The second S° level of four bosons on a centre of charge 16, from its neighbours in Z

Four identical spinless bosons of unit mass and charge −1 move around a fixed charge Z = 16. In the continuum and in atomic units, H = Σᵢ(pᵢ²/2 − 16/rᵢ) + Σᵢ<ⱼ 1/rᵢⱼ. The sector S° has L = 0 and odd parity, with multiplets at E₁ ≤ E₂ ≤ …. Separate calculations give lower bounds on Y = E₁ + E₂ for two other values of the attracting charge Z, and for each two orthonormal trial states whose sums have kinetic energy at most T, ⟨Σ1/rᵢ⟩ at least A and repulsion at most B:
Z | Y ≥ | T | A | B
10 | −131.0241 | 130.9835 | 27.2310 | 10.3431
18 | −440.0388 | 439.9398 | 50.0083 | 20.2698
For Z = 16 it's also known that −173.0377 ≤ E₁ ≤ −172.9818.
What do these prove about E₂ at Z = 16, with no new integrals?

Bounds are rounded outwards (lower ones down, upper ones up), with square roots rounded up, and Y/Z² and the level without repulsion down. Gaps come from the printed bounds.

E₂ isn't a minimum over states, but by Ky Fan's principle Y is a minimum over orthonormal pairs (in one component of each multiplet), so each row gives an upper bound T − 16A + B. Shrinking all lengths by s makes that s²T − s(16A − B), whose least value is −(16A − B)²/(4T).
From Z = 10: 16A − B = 425.3529, so Y ≤ −294.3694 as it stands, and Y ≤ −345.3203 at s ≈ 1.6237.
From Z = 18: 16A − B = 779.8630, so Y ≤ −339.9232 as it stands, and Y ≤ −345.6076 at s ≈ 0.8863.

Without repulsion the sector begins with 1s2p3p4p and 1s2p3d4d at −182.2223, so Y ≥ −(205/144)Z² ≥ −364.4445. Gaps below are measured from −345.6076, relative to the 18.8369 between these two.

1. In lengths 1/Z, H/Z² has a unit attracting charge and a positive repulsion of strength 1/Z. So Y/Z² can only rise as Z falls, and Y ≥ (8/9)² × (−440.0388) ≥ −347.6850, a gap of 11%.
2. A minimum of linear functions of Z is concave, and lies above its chords. As 16 = (1/4)·10 + (3/4)·18, Y ≥ (1/4)(−131.0241) + (3/4)(−440.0388) ≥ −362.7852, a gap of 91%. Even −(205/144)Z² alone would lose (205/144) × 6 × 2 = 17.1 to this chord, against the 17.2 lost here.
3. Likewise Y/Z² is concave in 1/Z. As 1/16 = (5/32)/10 + (27/32)/18, Y ≥ 256[(5/32)(−1.3102410) + (27/32)(−1.3581445)] ≥ −345.7689, a gap of 0.86%.
4. By the dilation above, √(−Y) is a maximum of the linear functions (ZA − B)/(2√T), so it's convex in Z. Then √(−Y) ≤ (1/4) × 11.446576 + (3/4) × 20.977102, and Y ≥ −345.7544, a gap of 0.78%.
5. Its slope never exceeds the limit √(205/144), so Z = 10 alone gives √(−Y) ≤ 11.446576 + 6 × 1.193152, and Y ≥ −346.1642, a gap of 3.0%.

Thus −345.7544 ≤ Y ≤ −345.6076, by step 4. Subtracting the opposite bounds on E₁ gives −172.7726 ≤ E₂ ≤ −172.5699, and E₂ − E₁ ≥ 0.2092. Uncertified, an interpolation of separate variational energies at Z = 4, 6, 10 and 18 gives Y ≈ −345.6193, and step 4 with those energies as inputs gives −345.6735. So of the gap of 0.1468, about 0.0117 is in the borrowed trial states, 0.0542 in the chord and 0.0809 in the given lower bounds.